Choosing moments to bound the energy of a wheel with 7 spokes in the Hubbard model

The eight sites have one orbital each, and the 14 bonds are 1–2–…–8, 1–7, 1–8, 2–8, 3–8, 4–8, 5–8 and 6–8. The Hamiltonian is H = −t Σ hᵢⱼ + U Σ nᵢ↑nᵢ↓, where hᵢⱼ = Σσ (c†ᵢσ cⱼσ + h.c.) hops along a bond. Here t = −1 and U = 8, so energies are in units of |t|.

E₀ is the lowest energy of this finite lattice model with eight electrons. Which of 11 families of constraints raise a lower bound on it most cheaply?

Bounds are rounded outwards (lower ones down, upper ones up), and in the table of candidates, shares between 1.5% and 2% are rounded down. Unless stated otherwise, gaps and percentages come from the printed numbers.

The one-electron levels are −1.828, −1.802 (twice), −0.445 (twice), 1.247 (twice) and 3.828, so eight free electrons leave an open shell, with two in the two orbitals at −0.445, at a total of −11.75. With the interaction, the best determinant found, which breaks spin symmetry with |n↑ − n↓| up to 0.94, gives E₀ ≤ −2.445, and a Lanczos vector of spin 0 over 4900 determinants gives E₀ ≤ −3.190. Their difference, 0.745, serves as the correlation energy.

A ground state makes the matrix ⟨A†B⟩ positive semidefinite for A, B in any list of operators, and has ⟨A†(Σnᵢ − 8)⟩ = 0, so the least ⟨H⟩ under these conditions is a lower bound. The first list has 1, cᵢσ, nᵢ, nᵢ↑nᵢ↓, cᵢ↑cᵢ↓, the spins Sᵢ and their adjoints. Averaging over spin rotations and the 14 permutations of the sites that preserve H leaves 29 unknown moments, and the bound is −11.390. No state has the optimal moments found. They make site 8 empty, single and double with probabilities p₀ = 0.000, p₁ = 1.000 and p₂ = 0.000, for which Cauchy–Schwarz limits √(⟨h₁₈⟩² + ⟨h₂₈⟩² + ⟨h₃₈⟩² + ⟨h₄₈⟩² + ⟨h₅₈⟩² + ⟨h₆₈⟩² + ⟨h₇₈⟩²) to √(8p₁)(√p₀ + √p₂) = 0.00, yet they have √(0.756² + 0.756² + 0.756² + 0.756² + 0.756² + 0.756² + 0.756²) = 2.00.

At site 1 the equations of motion are
  [c₁↑, H] = c₂↑ + c₇↑ + c₈↑ + 8n₁↓c₁↑,
  [n₁↓c₁↑, H] = 8n₁↓c₁↑ + (n₁↓c₂↑ − S⁻₁c₂↓ + c†₂↓c₁↑c₁↓) + (n₁↓c₇↑ − S⁻₁c₇↓ + c†₇↓c₁↑c₁↓) + (n₁↓c₈↑ − S⁻₁c₈↓ + c†₈↓c₁↑c₁↓).
They suggest some of these 11 candidates, each taken together with adjoints, spin-rotated images and i ↔ j:
- Hubbard operators: nᵢ↓cᵢ↑ on the 8 sites
- hops: Σσ c†ᵢσ cⱼσ on the 14 bonds
- singlet pairs: cᵢ↑cⱼ↓ − cᵢ↓cⱼ↑ on the 14 bonds
- spin-dressed electrons: Sᶻᵢcⱼ↑ + S⁻ᵢcⱼ↓ on the 14 bonds
- pair-dressed holes: c†ⱼ↓cᵢ↑cᵢ↓ on the 14 bonds
- exchange operators: Sᵢ·Sⱼ on the 14 bonds
- assisted hops: Σσ (nᵢ,−σ − ½)c†ᵢσ cⱼσ on the 14 bonds
- distant charge dressings: nᵢcₖ↑ on the 14 pairs i, k two bonds apart
- distant hops: c†ᵢσ cₖσ′ on the 14 pairs i, k two bonds apart
- two-site density matrices: ρ ⪰ 0 on the 14 bonds
- three-site density matrices: ρ ⪰ 0 on the 28 connected triples

Each round tries every candidate left. The table gives the share of the remaining gap that it closes, and in brackets the moments that it adds. Of those that close at least 2% and a third of the round's largest share, the best per added moment is kept. A row ends when its family is kept. We stop after six rounds. Figures for sets whose bounds aren't printed use unrounded values.

candidate | round 1 | round 2 | round 3 | round 4 | round 5 | round 6
Hubbard operators | 76% (9)
hops | 49% (36) | 0% (33) | 0.4% (29) | 3% (40) | 4% (27)
singlet pairs | 55% (20) | 0% (17) | 0% (17) | 0.1% (10) | 3% (3) | 4% (0)
spin-dressed electrons | 0% (48) | 66% (52)
pair-dressed holes | 37% (45) | 4% (54) | 13% (77) | 14% (74)
exchange operators | 0% (22) | 0% (22) | 0.1% (20) | 1% (32) | 0.5% (32) | 1% (40)
assisted hops | 56% (98) | 6% (91) | 0.1% (88) | 3% (138) | 4% (116) | 7% (138)
distant charge dressings | 20% (42) | 1% (47) | 1.7% (87) | 1% (78) | 1.8% (115) | 2% (110)
distant hops | 17% (54) | 0% (52) | 10% (43)
two-site density matrices | 38% (5) | <0.1% (0) | 0.1% (0) | 0.1% (0) | 0.5% (0) | 0% (0)
three-site density matrices | 73% (177) | 31% (168) | 22% (138) | 13% (135) | 11% (108) | 9% (102)

round | added | moments | largest block | seconds for the kept set | E₀ ≥ | gap/correlation energy
1 | Hubbard operators | 38 | 10 | 0.04 | −5.134 | 261%
2 | spin-dressed electrons | 90 | 25 | 0.06 | −3.859 | 90%
3 | distant hops | 133 | 25 | 0.1 | −3.793 | 81%
4 | pair-dressed holes | 207 | 40 | 0.2 | −3.709 | 70%
5 | hops | 234 | 40 | 0.2 | −3.689 | 67%
6 | singlet pairs | 234 | 40 | 0.3 | −3.669 | 64%

The spin-dressed electrons work together with the Hubbard operators: they raise the bound by under 0.001 in round 1, but by 1.275 in round 2. Once the Hubbard operators are in, the gain from three-site density matrices falls from 6.018 to 0.593. Leaving one family out of the final set multiplies its gap by 1.79 (Hubbard operators), 3.0 (spin-dressed electrons), 1.16 (distant hops), 1.20 (pair-dressed holes), 1.05 (hops) and 1.04 (singlet pairs).

Here are some uncertified moments of the optima found, beside the symmetry-averaged trial state's. Spin correlations are left out where the energy needn't fix them yet.

moment | round 1 | round 2 | round 6 | trial state
⟨n₁⟩ | 0.997 | 0.997 | 0.998 | 1.005
⟨n₈⟩ | 1.021 | 1.024 | 1.012 | 0.968
⟨n₁↑n₁↓⟩ | 0.043 | 0.046 | 0.046 | 0.042
⟨n₈↑n₈↓⟩ | 0.091 | 0.099 | 0.082 | 0.036
⟨h₁₂⟩ | −0.655 | −0.561 | −0.569 | −0.546
⟨h₁₈⟩ | −0.528 | −0.472 | −0.415 | −0.284
⟨S₁·S₂⟩ | – | −0.312 | −0.312 | −0.362
⟨S₁·S₈⟩ | – | −0.188 | −0.136 | −0.096

With the multipliers checked in interval arithmetic, the families kept give −3.669 ≤ E₀ ≤ −3.190. For other values of U, here is the bracket with the first list and Hubbard operators, and the share of it that one more family closes.

U | −8 | −2 | 1 | 2 | 4 | 16
E₀ ≤ | −35.946 | −16.643 | −9.949 | −8.326 | −5.672 | −1.721
E₀ ≥ | −37.187 | −17.241 | −10.329 | −9.125 | −7.308 | −3.125
hops | 0% | 0% | 0% | 0% | 0% | 0%
singlet pairs | 0% | 0% | 0% | 0% | 0% | 0%
spin-dressed electrons | 16% | 18% | 48% | 48% | 50% | 79%
pair-dressed holes | 22% | 7% | 2% | 2% | 4% | 4%
exchange operators | 0% | 0% | 0% | 0% | 0% | 0%
assisted hops | 6% | 0% | 0% | 0% | 0% | 20%
distant charge dressings | 6% | 28% | 23% | 11% | 3% | 0.2%
distant hops | 0% | 0% | 0% | 0% | 0% | 0%
two-site density matrices | 0% | 0% | 0% | 0% | 0% | 3%
three-site density matrices | 29% | 10% | 24% | 24% | 23% | 40%